Order of two Bloch levels at K in a hexagonal lattice with space group P6₃mc

A particle in the infinite continuum has H = −∇² + V, with

V = −0.2 C₁ − 0.3 C₂
C₁ = [sin x − sin y − sin(x − y)] sin z
C₂ = [cos x + cos y + cos(x − y)] sin 2z

The coordinates are the phases bᵢ·r of the cell's reciprocal basis, so ∇² = ∂x² + ∂x∂y + ∂y² + 0.25∂z², with energies in units of ħ²b₁²/2m. Reciprocal vectors G = (h, j, l) have integer entries, and |G|² = h² + hj + j² + 0.25l².

At Bloch vectors ±k, with k = (1/3, 1/3, 0), sector A is odd under (x, y, z) → (x − y, −y, z + π) and (−x + y, y, z). Sector B is even under (−x, −x + y, z + π), and odd under (−x + y, y, z). Bound their lowest levels, E_A and E_B, and Δ = E_B − E_A.

Bounds are rounded outwards (lower ones down, upper ones up), and each term in a sum's upper bound is rounded up. Percentages, and bounds on Δ for this V, come from the printed numbers.

Term by term V ≥ −(0.2×3 + 0.3×3) = −1.5, and subdividing the cell proves V ≥ v = −0.901.

Sector A has symmetrized waves of kinetic energy 1/3, 7/12, 7/12, …, of which eleven are needed.

function | kinetic energy t | mean square
f₁ = cos(x/3 − 2y/3) − cos(x/3 + y/3) | 1/3 | 1
f₂ = sin(2x/3 − y/3) sin z | 7/12 | 1/4
f₃ = sin(x/3 − 2y/3) sin z + sin(x/3 + y/3) sin z | 7/12 | 1/2
f₄ = cos(x/3 − 2y/3) sin 2z − cos(x/3 + y/3) sin 2z | 4/3 | 1/2
f₅ = sin(4x/3 − 2y/3) sin z | 19/12 | 1/4
f₆ = sin(2x/3 − 4y/3) sin z + sin(2x/3 + 2y/3) sin z | 19/12 | 1/2
f₇ = cos(2x/3 − 4y/3) sin 2z − cos(2x/3 + 2y/3) sin 2z | 7/3 | 1/2
f₈ = sin(4x/3 − 5y/3) sin z + sin(4x/3 + y/3) sin z | 31/12 | 1/2
f₉ = sin(x/3 − 5y/3) sin z + sin(x/3 + 4y/3) sin z | 31/12 | 1/2
f₁₀ = cos(4x/3 − 5y/3) sin 2z − cos(4x/3 + y/3) sin 2z | 10/3 | 1/2
f₁₁ = cos(x/3 − 5y/3) sin 2z − cos(x/3 + 4y/3) sin 2z | 10/3 | 1/2

C₁f₁ = −f₂ − (1/2) f₃ + f₅ + (1/2) f₆ − (1/2) f₈ + (1/2) f₉
C₂f₁ = −(1/2) f₄ − (1/2) f₇ + (1/2) f₁₀ + (1/2) f₁₁
Vf₁ = 0.2 f₂ + 0.1 f₃ + 0.15 f₄ − 0.2 f₅ − 0.1 f₆ + 0.15 f₇ + 0.1 f₈ − 0.1 f₉ − 0.15 f₁₀ − 0.15 f₁₁

So f₁ has energy θ = 1/3, and squared couplings (after normalization) w₂ = 0.2²/4 = 0.01, w₃ = 0.1²/2 = 0.005, w₄ = 0.15²/2 = 0.01125, w₅ = 0.2²/4 = 0.01, w₆ = 0.1²/2 = 0.005, w₇ = 0.15²/2 = 0.01125, w₈ = 0.1²/2 = 0.005, w₉ = 0.1²/2 = 0.005, w₁₀ = 0.15²/2 = 0.01125 and w₁₁ = 0.15²/2 = 0.01125. W = V − v is nonnegative with mean 0.901 in f₁, so Cauchy–Schwarz gives W ≥ |Wf₁⟩⟨Wf₁|/⟨f₁, Wf₁⟩ (Aronszajn). This rank-one term lifts the lowest level of −∇² + v from −1703/3000 to at least E, for any E between that and the next level, −953/3000, at which Σ w/(t + v − E) ≤ 0.901²/(E + 1703/3000) − 0.901. At E = −0.33 the left side is 0.015/(37/3000) + 0.01125/(2287/3000) + 0.015/(3037/3000) + 0.01125/(5287/3000) + 0.01/(6037/3000) + 0.0225/(8287/3000) ≤ 1.217 + 0.015 + 0.015 + 0.007 + 0.005 + 0.009 = 1.268 and the right is at least 2.514, so E_A ≥ −0.33. V averages 0 in f₂, so f₁ + u f₂ has energy (1/3 + 0.1 u + (7/48) u²)/(1 + 0.25 u²), and u = −0.7 gives E_A ≤ 0.30.

Sector B starts at t = 1/3, 4/3, 4/3, …, of which five are needed.

function | t | mean square
g₁ = sin(2x/3 − y/3) − sin(x/3 − 2y/3) − sin(x/3 + y/3) | 1/3 | 3/2
g₂ = [sin(2x/3 − y/3) − sin(x/3 − 2y/3) − sin(x/3 + y/3)] sin 2z | 4/3 | 3/4
g₃ = [sin(4x/3 − 2y/3) − sin(2x/3 − 4y/3) − sin(2x/3 + 2y/3)] sin 2z | 7/3 | 3/4
g₄ = [cos(5x/3 − 4y/3) − cos(5x/3 − y/3) − cos(4x/3 − 5y/3) + cos(4x/3 + y/3) + cos(x/3 − 5y/3) − cos(x/3 + 4y/3)] sin z | 31/12 | 3/2
g₅ = [sin(5x/3 − 4y/3) + sin(5x/3 − y/3) − sin(4x/3 − 5y/3) − sin(4x/3 + y/3) − sin(x/3 − 5y/3) − sin(x/3 + 4y/3)] sin 2z | 10/3 | 3/2

C₁g₁ = (1/2) g₄
C₂g₁ = g₂ − g₃ + (1/2) g₅
Vg₁ = −0.3 g₂ + 0.3 g₃ − 0.1 g₄ − 0.15 g₅

Here θ = 1/3, and w₂ = 0.3²/2 = 0.045, w₃ = 0.3²/2 = 0.045, w₄ = 0.1² = 0.01 and w₅ = 0.15² = 0.0225. Now W has mean 0.901, and E = 0.15 lies between −1703/3000 and 1297/3000. The sum is 0.045/(847/3000) + 0.045/(3847/3000) + 0.01/(4597/3000) + 0.0225/(6847/3000) ≤ 0.160 + 0.036 + 0.007 + 0.010 = 0.213, against 0.901²/(2153/3000) − 0.901 ≥ 0.23, so E_B ≥ 0.15. V averages 0 in g₂, so g₁ + u g₂ has energy (1/3 − 0.3 u + (2/3) u²)/(1 + 0.5 u²), and u = 0.29 gives E_B ≤ 0.30.

So far −0.15 ≤ Δ ≤ 0.63, which leaves the order open. Now let P project on a sector's n functions of least kinetic energy, listed above or not. Ritz's upper bound ignores the rest. Schur's lower bound keeps the couplings to them, but lowers V to −0.901 among them. Aronszajn's lowers W = V + 0.901 ≥ 0 to WP(PWP)⁻¹PW, and also bounds the second level, which Temple's inequality needs.

sector | n | Ritz (upper) | Schur | Aronszajn | Temple | (upper − best lower)/splitting | time
A | 1 | 0.34 | −0.35 | −0.33 | no bound | 2991% | 5 ms
A | 5 | 0.29 | 0.16 | 0.17 | −1.08 | 536% | 5 ms
A | 12 | 0.253 | 0.221 | 0.222 | −0.202 | 138% | 6 ms
A | 27 | 0.2390 | 0.2288 | 0.2291 | 0.0640 | 44% | 9 ms
A | 63 | 0.231511 | 0.231415 | 0.231417 | 0.227813 | 0.42% | 18 ms
A | 140 | 0.2314291 | 0.2314269 | 0.2314269 | 0.2312959 | 0.0098% | 57 ms
A | 283 | 0.23142711 | 0.23142709 | 0.23142709 | 0.23142644 | 8.9×10⁻⁵% | 0.2 s
B | 1 | 0.34 | 0.13 | 0.15 | −0.91 | 848% | 4 ms
B | 4 | 0.289 | 0.234 | 0.237 | 0.189 | 232% | 4 ms
B | 9 | 0.263 | 0.250 | 0.251 | 0.229 | 54% | 5 ms
B | 23 | 0.25412 | 0.25378 | 0.25379 | 0.25203 | 1.5% | 6 ms
B | 57 | 0.2538316 | 0.2538304 | 0.2538304 | 0.2538179 | 0.0054% | 12 ms
B | 132 | 0.25383055 | 0.25383053 | 0.25383053 | 0.25383051 | 8.9×10⁻⁵% | 37 ms

Hence 0.02240342 ≤ Δ ≤ 0.02240346, and A is lower. Among all the levels at this k (uncertified), E_A is shared by bands 1 and 2 and E_B is band 3.

First-order perturbation theory gives Δ = 0, missing the splitting. Second order gives 1/3 − 0.015/0.25 − 0.01125/1 − 0.015/1.25 − 0.01125/2 − 0.01/2.25 − 0.0225/3 ≈ 0.232514 for A, which is provably too high, by about 4.9% of |Δ|. For B it gives 1/3 − 0.045/1 − 0.045/2 − 0.01/2.25 − 0.0225/3 ≈ 0.253889, which is provably too high, by about 0.26% of |Δ|.

With λV in place of V, the two unrounded second-order sums predict Δ ≈ 0.021375 λ².

λ | predicted | certified Δ
−1 | 0.0214 | [0.0224, 0.0225]
0.25 | 0.00134 | [0.00135, 0.00136]
0.5 | 0.00534 | [0.00554, 0.00555]
1 | 0.0214 | [0.0224, 0.0225]
2 | 0.0855 | [0.0667, 0.0668]
4 | 0.342 | [0.100, 0.101]